Jaynes–Cummings–Hubbard model on the Shastry–Sutherland lattice at filling 1/2

Each site of the infinite Shastry–Sutherland lattice (a square lattice with orthogonal diagonals in every second square) holds any number of photons a, and one two-level atom with lowering operator σ, so that n = a†a + σ†σ counts excitations. A site has 4 square bonds and 1 diagonal bond.
H = −Σ_square K_ij − Σ_diagonal K_ij + Σ u_i, with K_ij = a_i†a_j + h.c. and u = −40σ†σ − 40(a†σ + σ†a).
Bound e, the lowest energy per site at mean density ⟨n⟩ = 1/2.

Bounds and percentage ranges are rounded outwards (lower ends down, upper ends up), and the tail's coefficients down. Gaps and other percentages come from the printed numbers.

Anderson's bound writes H as a sum of overlapping cluster Hamiltonians h, each at least its lowest level. A chemical potential handles the density: replacing u by v = u + 64n shifts e by 32. Each h conserves N = Σ n, so small N can be diagonalized (levels at or near the minimum are rounded down, to certified floors). For the tail of large N, h is bounded by a sum of one-site floors, since ±K_ij ≤ n_i + n_j, and a tangent to the lower polariton, −20 − √(400 + 1600n), gives u ≥ −4761/98 − (800/49)n.
A square bond has h = −K₁₂ + 0.2(v₁ + v₂). On |σ, σ⟩, |a, σ⟩, |a, a⟩, |aσ, 0⟩, |a², 0⟩ (symmetrized) it is [9.6, −8√2, 0, 0, 0; −8√2, 17.6, −8√2, −1, 0; 0, −8√2, 25.6, 0, −2; 0, −1, 0, 17.6, −8√2; 0, 0, −2, −8√2, 25.6]. For N = 0…2 the lowest levels are 0, −0.4322, −0.359. For whole n the floor is 8.5346n − 9.7164 ≥ 8n − 9.7164 on each end, so h ≥ 8N − 19.4328, which is at least 4.5672 from N = 3 on.
A diagonal bond has the same h as a square bond.
So e ≥ −32 + 2 × (−0.4322) + 1/2 × (−0.4322) ≥ −33.081.

Trial states bound e from above. The best Gutzwiller product of one-site states that was found has probabilities P(0), P(1), … ≈ 0.501, 0.499, <0.001, … with |⟨a⟩| = 0.29 and |⟨σ⟩| = 0.43. From its unrounded amplitudes, on-site energy −32.3267 and hopping −0.411 give e ≤ −32.737. Products of clusters of 2 sites, holding all the diagonal bonds, give −32.742. Those of 3 sites, holding 1/3 of the square bonds and 2/3 of the diagonal bonds, give −32.748. Those of 4 sites, holding 1/2 of the square bonds and 1/2 of the diagonal bonds, give −32.751.

In the table, a cluster's bonds first have equal weights within a class, each with its share of its ends. Then each u, n and bond gets its own weight. The chemical potential is optimized for every entry. Sectors up to the listed N (lower for a row's smaller clusters) are certified one by one, on symmetric states, which hold the lowest level by Perron–Frobenius. A star is all the bonds at one site. A star's rim is the bonds among its tips. Gaps from the reweighted bounds to −32.751 are relative to T = 0.426, the size of the hopping energy in the cluster product.
clusters | sites | N ≤ | states in the largest sector | e ≥ (equal) | e ≥ (reweighted) | gap | seconds
bonds | 2, 2 | 18 | 37 | −33.081 | −33.081 | 77% | 0.1
pairs of adjacent bonds of one class + diagonal bonds | 3, 2 | 5 | 56 | −32.928 | −32.928 | 42% | 0.1
triangles | 3 | 5 | 56 | −32.871 | −32.871 | 28% | 0.1
4-rings + diagonal bonds | 4, 2 | 6 | 99 | −32.926 | −32.926 | 41% | 0.1
two triangles on one bond | 4 | 6 | 192 | −32.869 | −32.869 | 28% | 0.2
stars | 6 | 11 | 7040 | −32.821 | −32.821 | 16% | 2
stars with their rims | 6 | 9 | 11392 | −32.834 | −32.820 | 16% | 2

Once averaged over the lattice's symmetries, a state has the same ⟨n⟩, ⟨u⟩ and ⟨K⟩ throughout each class, and reweighting exploits that. The optimum of the equally weighted stars with their rims has these uncertified averages:
part | averages | its best share of the class's u or K
α: 1 site of degree 5 | ⟨n⟩ = 0.50, ⟨u⟩ = −32.31 | 0.44
β: 2 sites of degree 2 | ⟨n⟩ = 0.50, ⟨u⟩ = −32.15 | 0.22
γ: 2 sites of degree 2 | ⟨n⟩ = 0.50, ⟨u⟩ = −32.44 | 0.22
δ: 1 site of degree 3 | ⟨n⟩ = 0.50, ⟨u⟩ = −32.43 | 0.12
2 square bonds α–β | ⟨K⟩ = 0.20 | 0.47
2 square bonds α–γ | ⟨K⟩ = 0.19 | 0.47
1 diagonal bond α–δ | ⟨K⟩ = 0.18 | 0.94
2 square bonds β–δ | ⟨K⟩ = 0.22 | 0.06
1 diagonal bond γ–γ | ⟨K⟩ = 0.24 | 0.06
After reweighting, ⟨u⟩ = −32.31 on sites, ⟨K⟩ = 0.20 on square bonds and ⟨K⟩ = 0.20 on diagonal bonds. Leaving the weights of n, of u or of the bonds unoptimized gives −32.823, −32.823 or −32.834. With all weights free, also making equivalent sites agree on every P(n) up to n = 4 adds nothing visible. Thus −32.820 ≤ e ≤ −32.751, and the Gutzwiller bound is too high by 3.2% to 20% of T.

With the hopping scaled by s, using reweighted stars with their rims:
s | e ≥ | Gutzwiller e ≤
1/4 | −32.468 | −32.448
1/2 | −32.580 | −32.540
3/4 | −32.697 | −32.637
5/4 | −32.949 | −32.842
3/2 | −33.083 (limited by the tail) | −32.952
2 | −33.369 | −33.188
As e is concave in s, the true hopping energy at s = 1 is at least (−33.369 + 32.751)/1 = −0.618 and at most (−32.751 + 32.468)/0.75 < −0.377.